A moment hierarchy for spins 3/2 on a polyhedron of 4 triangles and 12 quadrilaterals

All 16 sites have spin s = 3/2. H = Σ J Sᵢ·Sⱼ over 30 bonds:
J = 1 on the path 1–2–…–16, 1–4, 1–14, 2–15, 3–5, 3–9, 4–13, 5–8, 6–12, 6–13, 7–11, 8–10, 9–15, 10–16, 12–16, 14–16
It has 4.3×10⁹ states and 8 site symmetries. Enclose its ground-state energy E₀.

Bounds are rounded outwards (lower ones down, upper ones up). Gaps and percentages come from the printed bounds.

Luttinger–Tisza. As a matrix, J + diag(μ) ⪰ 0 for μ = 2.94 on {1,2,7,11}, 3.07 on {3,4,6,8,10,12,14,15} and 2.44 on {5,9,13,16}. Then H + ½Σ μSᵢ² is a sum of squares, and E₀ ≥ −½Σ μ s(s+1) = −½(4×2.94×3.75 + 8×3.07×3.75 + 4×2.44×3.75) ≥ −86.400. With s² instead, unentangled states have ⟨H⟩ ≥ −51.840.

Or split H into solvable pieces and their symmetry images, and add up the minima. S(A) sums the spins on the sites A:
  0.5 S₁·S(2,4,14) ≥ −0.5×(3/2)×(9/2 + 1) = −4.125; likewise S₂·S(1,3,15), S₇·S(6,8,11) and S₁₁·S(7,10,12)
  0.5 S(1,13)·S(4,14) ≥ −0.5×3×(3 + 1) = −6; likewise S(2,9)·S(3,15), S(5,7)·S(6,8) and S(10,12)·S(11,16)
  0.5 S(3,4,5)² ≥ 0.5×(1/2)×(3/2) = 0.375; likewise S(6,12,13)², S(8,9,10)² and S(14,15,16)²
  0.5 S₅·S(6,8) ≥ −0.5×(3/2)×(3 + 1) = −3; likewise S₉·S(3,15), S₁₃·S(4,14) and S₁₆·S(10,12)
Pairs in several pieces get their full J: 2×0.5 = 1 on 1–2, 1–4, 3–9 (and pairs equivalent by symmetry). Subtract the squares' s(s+1) terms, 6×3.75 = 22.5. So E₀ ≥ −4×4.125 − 4×6 + 4×0.375 − 4×3 − 22.5 = −73.5. Luttinger–Tisza's optimum would make 0.5 S₁·S(2,4,14) ≈ −5.5, below its minimum.

From above, couple spins of sizes a and b to c (a ⊗ b → c), step by step. In a coupled state Sᵢ acts as gᵢS(A) (projection theorem), with g = 1 at first. Joining A to B adds the energy K times the product S(A)·S(B), where K = Σ J gᵢgⱼ over the bonds between them:
  Align S(1,3,13) to 9/2: g = 1/3.
  Align S(2,9,14) to 9/2: g = 1/3.
  Align S(5,7,10) to 9/2: g = 1/3.
  Align S(6,11,16) to 9/2: g = 1/3.
  S(2,9,14) with S₁₅, 9/2 ⊗ 3/2 → 3: product (12 − 24.75 − 3.75)/2 = −8.25, K = 3×1×(1/3) = 1, energy −8.25; g scales by (24.75 − 8.25)/12 = 11/8 and −3/8.
  S(5,7,10) with S₈, 9/2 ⊗ 3/2 → 3: product (12 − 24.75 − 3.75)/2 = −8.25, K = 3×1×(1/3) = 1, energy −8.25; g scales by (24.75 − 8.25)/12 = 11/8 and −3/8.
  S(5,7,8,10) with S₁₂, 3 ⊗ 3/2 → 9/2: product (24.75 − 12 − 3.75)/2 = 4.5, K = 0, energy 0; g scales by (12 + 4.5)/24.75 = 2/3 and 1/3.
  S(1,3,13) with S(2,9,14,15), 9/2 ⊗ 3 → 3/2: product (3.75 − 24.75 − 12)/2 = −16.5, K = 5×1×(1/3)×(11/24) = 55/72, energy −605/48; g scales by (24.75 − 16.5)/3.75 = 11/5 and −6/5.
  S(1,2,3,9,13,14,15) with S₄, 3/2 ⊗ 3/2 → 0: product (0 − 3.75 − 3.75)/2 = −3.75, K = 3×1×(11/15) = 2.2, energy −8.25.
  S(5,7,8,10,12) with S(6,11,16), 9/2 ⊗ 9/2 → 0: product (0 − 24.75 − 24.75)/2 = −24.75, K = 5×1×(11/36)×(1/3) + 3×1×(1/3)×(1/3) = 91/108, energy −1001/48.
So E₀ ≤ −3×8.25 − 605/48 − 1001/48 = −1397/24, with S = 0.

Matrix-product states of spin 0 keeping 10, 30, 100 and 300 multiplets (15 s) certify E₀ ≤ −59.458, −61.758, −62.224 and −62.245. From below, minimize ⟨H⟩ over moments that obey ⟨O†O⟩ ≥ 0 for O in a growing span of operators, and two commutator conditions that any ground state meets. Quadratics are Sᵢ·Sⱼ, Sᵢ×Sⱼ and the symmetric traceless tensors SᵢᵃSⱼᵇ (also with i = j). Gaps are relative to the best trial energy, −62.245:
  the identity and the 16 spins, which is Luttinger–Tisza with the best μ (21 moments, <0.1 s): E₀ ≥ −86.221, gap 39%
  + quadratics on the 30 bonds (258 moments, 0.1 s): E₀ ≥ −64.206, gap 3.2%
  + quadratics on 78 pairs within distance 2 (842 moments, 0.9 s): E₀ ≥ −63.754, gap 2.4%
  + quadratics on all 120 pairs (997 moments, 2 s): E₀ ≥ −63.609, gap 2.2%
  + ⟨[H, Sᵢ·Sⱼ×Sₖ]⟩ = 0 (997 moments, 2 s): E₀ ≥ −63.578, gap 2.1%
  + ⟨[O†, [H, O]]⟩ ≥ 0 (997 moments, 6 s): E₀ ≥ −63.299, gap 1.7%
So −3.9562 ≤ E₀/16 ≤ −3.8903. Entanglement gains at least −51.84 + 62.245 = 10.405, and the enclosure's width, 1.054, is 10% of that.

The quadratics gain 22.612 in reaching −63.609. That bound falls to −65.529 (8% of the gain lost) without Sᵢ·Sⱼ, falls to −76.996 (59% of the gain lost) without Sᵢ×Sⱼ and falls to −63.639 (under 1% of the gain lost) without the tensors.

Uncertified mean ⟨Sᵢ·Sⱼ⟩ in the last relaxation (trial state in brackets), for 58 of the 120 pairs:
  distance 1: −2.62 (−2.63) on 2 pairs like 1–2, −2.62 (−2.61) on 8 pairs like 1–4, −1.96 (−2.06) on 4 pairs like 3–4, −0.94 (−0.75) on 8 pairs like 3–5, −2.72 (−2.73) on 8 pairs like 3–9
  distance 2: 1.91 (1.96) on 8 pairs like 1–3, 0.18 (0.12) on 8 pairs like 1–5
  distance 3: −0.51 (−0.45) on 8 pairs like 1–6
  distance 4: 0.04 (0.02) on 4 pairs like 1–7
The pieces' gap of 18% arises as the trial state's unrounded correlations give 0.5 S₁·S(2,4,14) ≈ −3.93 against −4.125, 0.5 S(1,13)·S(4,14) ≈ −5.34 against −6, 0.5 S(3,4,5)² ≈ 2.1 against 0.375 and 0.5 S₅·S(6,8) ≈ −2.73 against −3.

With ⟨H⟩ at most the trial energy, quadratics and commutators certify that in any ground state ⟨Sᵢ·Sⱼ⟩, averaged over the 8 pairs like 3–5, is in [−1.48, −0.46], out of [−3.75, 2.25]. Likewise S(S+1) ≤ 5.7, so the total spin is at most 1.